Bounds on ground-state correlations in the t–J–V model on the sodalite net at n = 1/2

Spin-½ electrons move on an infinite three-dimensional lattice with sites A, B, C, D, E and F in each cell, and the operators c are projected so that no site is doubly occupied. Each cell's bonds, with the far end's cell offset in brackets, are A–B, A–C, B–D, C–E, D–F, E–F, A–E(1,0,0), B–F(1,0,0), C–B(0,1,0), E–D(0,1,0), D–A(0,0,1), F–C(0,0,1). Each site has four bonds.

  H = Σ_bonds [−t T_ij + V n_i n_j + J(S_i·S_j − (1/4) n_i n_j)],

with T_ij = Σ_σ (c†_iσ c_jσ + h.c.), n_i = n_i↑ + n_i↓ and S_i the spin at i. Here t = 1, V = 1 and J = 0.5. There are n = 1/2 electrons per site, or 3 per cell, and e is the ground-state energy per site. What can be proved about ⟨n(A000) n(B000)⟩ and ⟨T(A000,B000)⟩ and about other local means, in any ground state averaged over the translations and point symmetries of H? Sites are named by position, so B100 is site B of cell (1,0,0).

Bounds and proved ranges are rounded outwards (lower ends down, upper ends up), and a tiny safety margin can shift even round values. Percentages and ratios come from the printed numbers.

Averaging also over spin rotations changes none of the means bounded here. The state's expectation values (moments) have the given density, and obey four more kinds of constraint. Minimizing and maximizing a mean over all symmetric moments that do so is a semidefinite program, whose dual certifies the range.

Positivity: ⟨O†O⟩ ≥ 0 for every O on one bond, and for all linear combinations of the following. Operators are taken from windows: those of radius 0 to 2, counted in bonds, around the sites A000 B000 C000 D000 E000 F000 hold 6, 18 and 42 sites. The largest supplies c_i. That of radius 1 supplies S_i; n_i; c†_i c_j; c_i c_j; ñ_i c_j; S_i c_j; S_i S_j. Here a pair i, j is a bond; ñ_i = n_i − 2/3. Adjoints and all spin components are included. Positivity is also imposed for all O on the sites A000 B000 C000 E100 F100. These involve 840 moments and give e ≥ −0.750.

Energy: a ground state lies below every trial state. Uncorrelated sites, filled at random, have energy 0.4375. A Fermi sea with one fixed spin direction on each site in a doubled cell (a net spin of 0.25 per site, densities that differ by up to 0.59 on equivalent sites) gives e ≤ −0.471. Separate rods holding 7/9 of the bonds, in matrix-product states of bond dimension 120, give e ≤ −0.455. So the moments' energy is held below −0.471.

Stationarity: ⟨[H, O]⟩ = 0 for every number-conserving O. A search among O of low degree gave six independent equations with no new moments.

Stability: the state is a ground state of H − μN for some chemical potential μ, so ⟨O†[H − μN, O]⟩ ≥ 0. This is imposed for linear combinations of one-site operators from the window of radius 1. Since μ is unknown, they have to conserve N. For Hermitian O it is the sum rule ⟨[O, [H, O]]⟩ ≥ 0:
  O = n(A000) gives 4⟨T(A000,B000)⟩ ≥ 0;
  O = Sᶻ(A000) gives ⟨T(A000,B000)⟩ − (4/3)⟨S(A000)·S(B000)⟩ ≥ 0.

The table has the proved ranges as constraints are added, and then as some are weakened again.
constraints | ⟨n(A000) n(B000)⟩ | ⟨T(A000,B000)⟩ | seconds
single bonds and energy | 0.000 to 0.306 | 0.235 to 1.000 | <0.1
positivity and energy | 0.044 to 0.270 | 0.265 to 0.512 | 12
+ stationarity | 0.069 to 0.269 | 0.281 to 0.512 | 11
+ stability | 0.069 to 0.269 | 0.281 to 0.512 | 10
no energy ceiling | 0.023 to 0.501 | −0.001 to 0.512 | 9
no energy ceiling and no stability | 0.023 to 0.501 | −0.512 to 0.512 | 9
For ⟨n(A000) n(B000)⟩, stationarity narrows the range by 12%. With no ceiling it is 2.4 times as wide. For ⟨T(A000,B000)⟩, stationarity narrows the range by 6.5%. With no ceiling it is 2.2 times as wide, and there stability cuts 50% of the range.

With all constraints, the proved ranges are these, beside uncertified values.
mean | bonds apart | proved range | best trial state
⟨T(A000,B000)⟩ | 1 | 0.281 to 0.512 | 0.365
⟨T(A000,D000)⟩ | 2 | −0.195 to 0.298 | 0.000
⟨T(A000,F100)⟩ | 2 | −0.246 to 0.631 | 0.000
⟨S(A000)·S(B000)⟩ | 1 | −0.115 to 0.057 | 0.032
⟨S(A000)·S(F100)⟩ | 2 | −0.306 to 0.103 | 0.083
⟨S(A000)·S(D000)⟩ | 2 | −0.167 to 0.103 | 0.084
⟨n(A000) n(B000)⟩ | 1 | 0.069 to 0.269 | 0.129
⟨n(A000) n(D000)⟩ | 2 | 0.163 to 0.415 | 0.337
⟨n(A000) n(F100)⟩ | 2 | 0.127 to 0.419 | 0.333

The sign of the spin correlation is left open for ⟨S(A000)·S(B000)⟩, ⟨S(A000)·S(F100)⟩ and ⟨S(A000)·S(D000)⟩. The energy itself is known to 31% of the 0.909 gained over the uncorrelated sites: −0.750 ≤ e ≤ −0.471.